Moment hierarchy for a compass-type model on a planar tiling (4³; 4⁴; 4⁸), K = (1, 1, 0.3)

Spins 1/2 with Pauli matrices σ = (X, Y, Z) sit on an infinite planar tiling with the polygons (4³; 4⁴; 4⁸) around its vertices. Its 2D cell has six sites (A, B, C1 to C4), and C4(0,1) is C4 shifted by (0,1) cells. Each cell's twelve bonds form three symmetry classes:
class 1, K₁ = 1: x-bonds A–C1, A–C2, A–C3, A–C4(0,1) (making four-arm stars)
class 2, K₂ = 1: y-bonds A–C1(1,0), A–C3(−1,0); z-bonds A–C2(0,1), A–C4 (making four-arm stars)
class 3, K₃ = 0.3: y-bonds B–C2(−1,0), B–C4; z-bonds B–C1, B–C3(−1,−1) (making four-arm stars)
H = Σ K σᵞᵢσᵞⱼ counts each bond once. Here γ is the bond's own axis. Bound the ground-state energy per site, e.

Bounds and proved ranges are rounded outwards (lower ends down, upper ends up). Gaps and percentages come from the printed numbers.

Let k₁, k₂, k₃ be the means of ⟨σᵞσᵞ⟩ over each class. Then e = (2/3)k₁ + (2/3)k₂ + 0.2 k₃. A symmetry that permutes the bonds' axes permutes X, Y and Z with them, by a rotation that includes time reversal if the permutation is odd. Squares give a first bound. Products are symmetrized, so that anticommuting strings cancel, and a string outside H is bounded by ±1.
Call A site 0 and C1, C2, C3, C4(0,1), C1(1,0), C3(−1,0), C4, C2(0,1) sites 1 to 8, with T₁ = X₀X₁+X₀X₂+X₀X₃+X₀X₄ and T₂ = Y₀Y₅+Y₀Y₆+Z₀Z₇+Z₀Z₈. For V = 4.2 + 0.8 T₁ + T₂,
  0 ≤ V² = 17.64 + 6.72 T₁ + 8.4 T₂ + 0.64 T₁² + 1.6 T₁T₂ + T₂².
On average T₁ = 4k₁, T₂ = 4k₂, T₁² ≤ 16, T₁T₂ = 0 and T₂² ≤ 8, so 26.88 k₁ + 33.6 k₂ ≥ −35.88.
Call C1 site 0 and A, A(−1,0), B sites 1 to 3, with T₁ = X₀X₁, T₂ = Y₀Y₂ and T₃ = Z₀Z₃. For V = 1.4 + T₁ + 0.7 T₂ + 0.7 T₃,
  0 ≤ V² = 1.96 + 2.8 T₁ + 1.96 T₂ + 1.96 T₃ + T₁² + 1.4 T₁T₂ + 1.4 T₁T₃ + 0.49 T₂² + 0.98 T₂T₃ + 0.49 T₃².
On average T₁ = k₁, T₂ = k₂, T₃ = k₃, T₁² = 1, T₁T₂ = 0, T₁T₃ = 0, T₂² = 1, T₂T₃ = 0 and T₃² = 1, so 2.8 k₁ + 1.96 k₂ + 1.96 k₃ ≥ −3.94.
Multiplying by 1/72 and 5/49 and adding gives e ≥ −0.90038 + R, with the remainder R = 0.00762 k₁ (rounded away from zero). Since k₁ ≥ −1, R ≥ −0.00762. So e ≥ −0.9080.

Any state bounds e from above. These repeat a unit along the given cell vectors, perhaps with commuting or disjoint gates on top, so that interval arithmetic can evaluate them on the infinite lattice.
optimized unit | repeated by | e ≤
six unentangled spins | (1,0) (0,1) | −0.6815
six spins with 12 commuting gates exp(−iθSᶻSᶻ), one a bond, in local axes | (1,0) (0,1) | −0.7600
one 12-site cluster | (1,1) (1,−1) | −0.7468
one 12-site cluster joined by two 4-site gates | (1,1) (1,−1) | −0.7635

The matrix ⟨P†Q⟩ over any list of operators is positive semidefinite in every state. A ground state averaged over symmetries keeps its energy, so entries can be equated under translations and 4 point operations, and many vanish or coincide by spin symmetries and time reversal. Optimizing over the remaining entries, or moments, is a semidefinite program, whose dual certificate is verified in interval arithmetic. Lists are centred on A, B and C1, with 1 included, and reach is the sum of an operator's sites' distances from the centre, in bonds. For example, with A, C1, C1(1,0), C4 as sites 0 to 3, the matrix's real part includes
P \ Q | X₀ | X₁ | iY₀Z₃ | iZ₀Y₂
X₀ | 1 | k₁ | −k₂ | k₂
X₁ | k₁ | 1 | 0 | 0
iY₀Z₃ | −k₂ | 0 | 1 | 0
iZ₀Y₂ | k₂ | 0 | 0 | 1

rung | operators added (how many at each centre) | moments | e ≥ | relative gap to −0.7635 | uncertified k₁, k₂, k₃ | seconds
1 | X, Y, Z to reach 1 (27+15+12); H's own bond strings to reach 1 (8+4+3) | 7 | −0.9056 | 19% | −0.74, −0.48, −0.48 | <0.1
2 | X, Y, Z to reach 8 (627+591+660); H's own bond strings to reach 7 (96+72+88) | 526 | −0.9056 | 19% | −0.74, −0.48, −0.48 | 0.5
3 | other Pauli strings on bonds to reach 15 (3072+2880+3008) | 585 | −0.8117 | 6.3% | −0.76, −0.34, −0.41 | 0.6
4 | products of spins two steps apart to reach 2 (324+90+153) | 1111 | −0.7947 | 4.1% | −0.78, −0.27, −0.45 | 1
5 | three-spin products to reach 3 (1188+378+540) | 1132 | −0.7822 | 2.4% | −0.78, −0.28, −0.39 | 2
6 | H's own bond strings to reach 9 (152+132+138); products of spins two steps apart to reach 10 (4500+3978+4320); three-spin products to reach 4 (1404+486+621) | 4340 | −0.7775 | 1.8% | −0.79, −0.26, −0.37 | 55
Three-spin products live on connected triples.

Starting from rung 5's −0.7822, each group of operators is either dropped or extended by one shell, and the extensions' gains were used to choose rung 6:
operators | e ≥ if dropped | next reach (how many) | moments | e ≥ if extended
X, Y, Z | −0.7832 | not run | – | –
H's own bond strings | −0.7824 | 9 (152+132+138) | 1621 | −0.7820
other Pauli strings on bonds | −0.7833 | not run | – | –
products of spins two steps apart | −0.7864 | 4 (900+522+711) | 1597 | −0.7785
three-spin products | −0.7947 | 4 (1404+486+621) | 1895 | −0.7819
Dropping three-spin products costs most, 0.0125 or 67% of that rung's gap. Of the extensions that were run, that of products of spins two steps apart gains most, 0.0037 or 20% of that rung's gap. Adding other Pauli strings on bonds gained 0.0939 at first, but only 0.0011 of that is lost by dropping them now.

Rung 6 raises the −0.9080 worked out above to −0.7775, with a separate certificate that isn't printed. So −0.7775 ≤ e ≤ −0.7635, which is 0.0820 to 0.0960 below the unentangled state's −0.6815. Diagonalizing 12 sites with periods (1,1) (1,−1) gives an uncertified −0.7673. Minimizing and maximizing a mean under rung 5 and e ≤ −0.7635 bounds it too.
symmetry-averaged mean | rung 6, uncertified | best trial state | proved range
k₁ | −0.791 | −0.854 | −0.920 to −0.571
k₂ | −0.263 | −0.208 | −0.426 to −0.144
k₃ | −0.375 | −0.278 | −0.585 to −0.127

At other values of K₂, rung 5 and a state with commuting gates, its repeating unit and angles chosen afresh for each row, give these bounds, beside the rung's uncertified means:
K₂ | e ≥ | e ≤ | relative gap | k₁ | k₂ | k₃
0.25 | −0.7005 | −0.6982 | 0.33% | −0.95 | −0.06 | −0.28
0.5 | −0.7159 | −0.7108 | 0.72% | −0.92 | −0.12 | −0.31
0.75 | −0.7424 | −0.7316 | 1.5% | −0.86 | −0.20 | −0.34
1.25 | −0.8368 | −0.7956 | 5.2% | −0.66 | −0.37 | −0.43
1.5 | −0.9064 | −0.8038 | 13% | −0.53 | −0.46 | −0.46
2 | −1.0806 | −1.0154 | 6.4% | −0.33 | −0.57 | −0.47